Slowest relaxation of a stirred mixture of 4 species

N particles react by
A + B ⇌ A + D, k = 1 forward, 2 back
A + C ⇌ A + D, k = 1 forward, 1 back
A + C ⇌ B + C, k = 1 forward, 1 back
2B ⇌ C + D, k = 1 forward, 4 back
B + C ⇌ 2D, k = 1 forward, 2 back
at rates k·nn′/N, or k·n(n − 1)/N for like reactants. Bound the master equation's least nonzero decay rate Δ, over all compositions, as N → ∞.

All bounds are rounded outwards (lower ones down, upper ones up). The percentage width comes from the printed bounds.

Write dp/dt = −Hp/N. Detailed balance holds at A:B:C:D = 2:2:1:1, so H is similar to a sum of positive terms hᵢⱼ, one for each pair of particles. Two particles: H = [[1,0,−2,0,0], [0,2,−1,−1,0], [−1,−1,3,0,0], [0,−1,0,2,−4], [0,0,0,−1,4]] on AB,AC,AD,BC,DD; H = [[2,−4], [−2,4]] on BB,CD; and H = 0 on any other pair. So a pair term has norm 6.

Upper bounds. The fractions obey a′ = −ac + bc, b′ = −ab + ac + 2ad − 2b² − 2bc + 8cd + 2d², c′ = −ac + ad + b² − bc − 4cd + 2d², d′ = ab + ac − 3ad + b² + 2bc − 4cd − 4d². Near an equilibrium, linear observables are eigenfunctions up to an error of order 1/√N, so each nonzero eigenvalue x of the linearized dynamics is at least Δ. Among the species present, its matrix is minus the Jacobian. For absent species it is instead minus the rate matrix of one such particle in that background, which counts as lost when a reaction leaves two of them. For example, by composition A:B:C:D,
1:0:0:0 has [[0,0,0,0], [0,1,0,−2], [0,0,2,−1], [0,−1,−1,3]], x(x³ − 6x² + 8x − 1) = 0, so Δ ≤ 0.1392.
0:0:1:0 has [[2,−1,0,0], [−1,2,0,0], [0,0,0,0], [0,0,0,4]], x(x − 1)(x − 3)(x − 4) = 0, so Δ ≤ 1.
2:2:1:1 has [[1,−1,0,0], [−1,12,−6,−16], [0,−3,8,−2], [0,−8,−2,18]]/6, x(36x³ − 234x² + 343x − 70) = 0, so Δ ≤ 0.2428.

Lower bounds. H² sums products of pair terms that coincide (≥ 0), share one particle (T) or are disjoint (R ≥ 0). If T + tR ≥ κH for n particles and some fixed t, averaging over the n-subsets of N particles gives T + tR(n − 3)/(N − 3) ≥ κH(N − 2)/(n − 2). For large N the left side is at most H², so Δ ≥ κ/(n − 2).

Lower bounds on Δ as n grows. Knabe's version uses only the n-particle gap ε and the pair term's norm, and the other columns are κ/(n − 2):
n | largest matrix | gap ε of H ≥ | Knabe (ε − 6)/(n − 2) | t = 0 | t = 1 | t = 100 | seconds
3 | 18 | 0.1996 | none | fails (≈ −3.5) | fails (≈ −3.5) | fails (≈ −3.5) | 0.01
4 | 33 | 0.3961 | none | fails (≈ −1.7) | fails (≈ −0.91) | fails (≈ −0.24) | 0.02
5 | 54 | 0.4942 | none | fails (≈ −0.77) | fails (≈ −0.33) | 0.0326 | 0.03
7 | 118 | 0.7213 | none | fails (≈ −0.29) | fails (≈ −0.15) | 0.114 | 0.06
10 | 284 | 1.131 | none | fails (≈ −0.17) | fails (≈ −0.035) | 0.1338 | 0.4

So 0.1338 ≤ Δ ≤ 0.1392, a width of 3.9% of the upper bound. A worst state (uncertified) at n = 10, t = 100 has mean composition 90:7:1:2%, against 100:0:0:0% for the best equilibrium above.